Free energy of the lattice gas on the triangle-centred kagome lattice with two types of bond

The infinite triangle-centred kagome lattice has sites A to E in each cell (x,y). With a bare letter meaning cell 0, the bonds of type 1 are the translates of B–C, B–C(−1,0), B–E, B–E(0,−1), C–E and C–E(1,−1); those of type 2 are the translates of A–B, A–C(−1,0), A–E(0,−1), B–D, C–D and D–E. Each site holds n = 0 or 1 particles. The Boltzmann weight has a factor (1/4)^(nᵢnⱼ) for each bond of type 1 and 4^(nᵢnⱼ) for each bond of type 2. Z sums these weights on a box of N sites with free boundaries. Bound p = lim (ln Z)/N, which is −βf per site.

Bounds are rounded outwards (lower ones down, upper ones up). Gaps and percentages come from the printed numbers.

Give the states 0, 1 independent probabilities (1/8, 7/8) on A and D; (6/11, 5/11) on B, C and E. By Gibbs–Bogoliubov, p is at least any state's entropy plus its mean log weight, here 0.5641 + (30/121) ln(1/4) + (21/44) ln 4, so p ≥ 0.8820.

Order the sites by y, then x, then letter, and write the weight as a product of one factor W per site, which depends on that site and on a few earlier ones, its shield. Summing over the last site turns its W into a number R(shield), and so on backwards, so each site multiplies Z by between min R and max R. Moving a positive factor from some sites in one W to their translates in another leaves p unchanged, and can make R more even. Each site is numbered 0, and its shield 1, 2, … is the first k of its list, but always includes those before the semicolon, with which it interacts.
A: C(−1,0), E(0,−1); E(1,−1), E(−1,0), E(2,−1), E(−2,0), E(3,−1), E(−3,0), E(4,−1)
B: A, C(−1,0), E(0,−1); E(1,−1), E(−1,0), E(2,−1), E(−2,0), E(3,−1), E(−3,0)
C: B, E(1,−1); E(2,−1), E(−1,0), E(3,−1), E(−2,0), E(4,−1), E(−3,0), E(5,−1)
D: C, B; E(−1,0), E(2,−1), E(−2,0), E(1,−1), E(3,−1), E(−3,0), E(4,−1)
E: D, C, B; E(−1,0), E(2,−1), E(−2,0), E(1,−1), E(3,−1), E(−3,0)

With nothing moved, only the sites that interact with site 0 matter.
A: W = 4^(n₀n₁ + n₀n₂), so R(00) = 2, R(01) = R(10) = 1 + 4 = 5, R(11) = 1 + 16 = 17.
B: W = (1/4)^(−n₀n₁ + n₀n₂ + n₀n₃), so R(000) = R(101) = R(110) = 2, R(001) = R(010) = R(111) = 1 + 1/4 = 5/4, R(011) = 1 + 1/16 = 17/16, R(100) = 1 + 4 = 5.
C: W = (1/4)^(n₀n₁ + n₀n₂), so R(00) = 2, R(01) = R(10) = 1 + 1/4 = 5/4, R(11) = 1 + 1/16 = 17/16.
D: W = 4^(n₀n₁ + n₀n₂), so R(00) = 2, R(01) = R(10) = 1 + 4 = 5, R(11) = 1 + 16 = 17.
E: W = (1/4)^(−n₀n₁ + n₀n₂ + n₀n₃), so R(000) = R(101) = R(110) = 2, R(001) = R(010) = R(111) = 1 + 1/4 = 5/4, R(011) = 1 + 1/16 = 17/16, R(100) = 1 + 4 = 5.
Hence 2 × 17/16 × 17/16 × 2 × 17/16 ≤ e^(5p) ≤ 17 × 5 × 2 × 17 × 5, and 0.313 ≤ p ≤ 1.916.

At k = 2, move factors from 1 of A to 0 of C; 2 of A to 0 of E; 1 of B to 0 of A; 2 of B to 0 of C; 3 of B to 0 of E; 2 of D to 0 of B; 3 of E to 0 of B; 1 of E to 0 of D and 1,2 of E to 0,1 of D.
A: W = 4^(n₀n₁ + n₀n₂) · (3/10)^(n₁ + n₂) · 2^n₀, so R(00) = 1 + 2 = 3, R(01) = R(10) = 3/10 + 12/5 = 27/10, R(11) = 9/100 + 72/25 = 297/100.
B: W = (1/4)^(−n₀n₁ + n₀n₂ + n₀n₃) · (1/2)^(n₁ − n₂ − n₃) · (7/2)^n₀ · (6/11)^n₀, so R(000) = R(101) = R(110) = 1 + 21/11 = 32/11, R(001) = R(010) = R(111) = 2 + 21/22 = 65/22, R(011) = 4 + 21/44 = 197/44, R(100) = 1/2 + 42/11 = 95/22.
C: W = (1/4)^(n₀n₁ + n₀n₂) · (10/3)^n₀ · (1/2)^n₀, so R(00) = 1 + 5/3 = 8/3, R(01) = R(10) = 1 + 5/12 = 17/12, R(11) = 1 + 5/48 = 53/48.
D: W = 4^(n₀n₁ + n₀n₂) · (2/7)^(−n₀ + n₀n₁ + n₂), so R(00) = 1 + 7/2 = 9/2, R(01) = 2/7 + 4 = 30/7, R(10) = 1 + 4 = 5, R(11) = 2/7 + 32/7 = 34/7.
E: W = (1/4)^(−n₀n₁ + n₀n₂ + n₀n₃) · (10/3)^n₀ · (1/2)^n₀ · (11/6)^n₃ · (2/7)^(n₁ − n₁n₂), so R(000) = R(110) = 1 + 5/3 = 8/3, R(001) = R(111) = 11/6 + 55/72 = 187/72, R(010) = 1 + 5/12 = 17/12, R(011) = 11/6 + 55/288 = 583/288, R(100) = 2/7 + 40/21 = 46/21, R(101) = 11/21 + 55/63 = 88/63.
Hence 27/10 × 32/11 × 53/48 × 30/7 × 88/63 ≤ e^(5p) ≤ 3 × 197/44 × 8/3 × 5 × 8/3, and 0.789 ≤ p ≤ 1.234.

Next, arbitrary moved factors are optimized for each side separately, the lower one by a local search. The upper bound is then the Markov entropy decomposition, which replaces the entropy per site by that of a site given its shield. Gaps are relative to Δ = p − 0.6931, the gain over uniformly random states, which is 0.263 at the midpoint of the best bounds.
k | shield states | p ≥ | p ≤ | gap/Δ | time
2 | 28 | 0.948 | 0.965 | 6.5% | 0.2 s
3 | 40 | 0.948 | 0.965 | 6.5% | 0.2 s
4 | 80 | 0.9553 | 0.9567 | 0.53% | 0.3 s
5 | 160 | 0.95557 | 0.95648 | 0.35% | 0.4 s
6 | 320 | 0.95591 | 0.95613 | 0.084% | 0.7 s
7 | 640 | 0.956012 | 0.956062 | 0.019% | 2 s
8 | 1,280 | 0.9560309 | 0.9560404 | 0.0036% | 6 s
9 | 2,560 | 0.9560345 | 0.9560374 | 0.0011% | 30 s

The Bethe approximation, 0.9872, lies 12% of Δ above the best upper bound. At k = 6, the upper bound is 1.916 with nothing moved, 1.1046 with one-site factors, 0.95679 with pairs, 0.95617 with triples and 0.95613 with four-site factors, as with all factors.

The local distribution that attains the k = 9 upper bound has, uncertified, ⟨nᵢnⱼ⟩ = 0.161 on type 1, ⟨nᵢnⱼ⟩ = 0.411 on type 2 and ⟨nᵢ⟩ = 0.612, against 0.207, 0.398 and 0.623 in the product state. With an added weight w^(nᵢ) for each site, the bounds on p are these.
w | product state ≥ | k = 6 ≥ | k = 6 ≤
4/5 | 0.746 | 0.82359 | 0.82377
7/8 | 0.800 | 0.87569 | 0.87590
10/11 | 0.823 | 0.89835 | 0.89856
1 | 0.882 | 0.95591 | 0.95613
11/10 | 0.942 | 1.01492 | 1.01516
8/7 | 0.967 | 1.03898 | 1.03922
5/4 | 1.025 | 1.09620 | 1.09646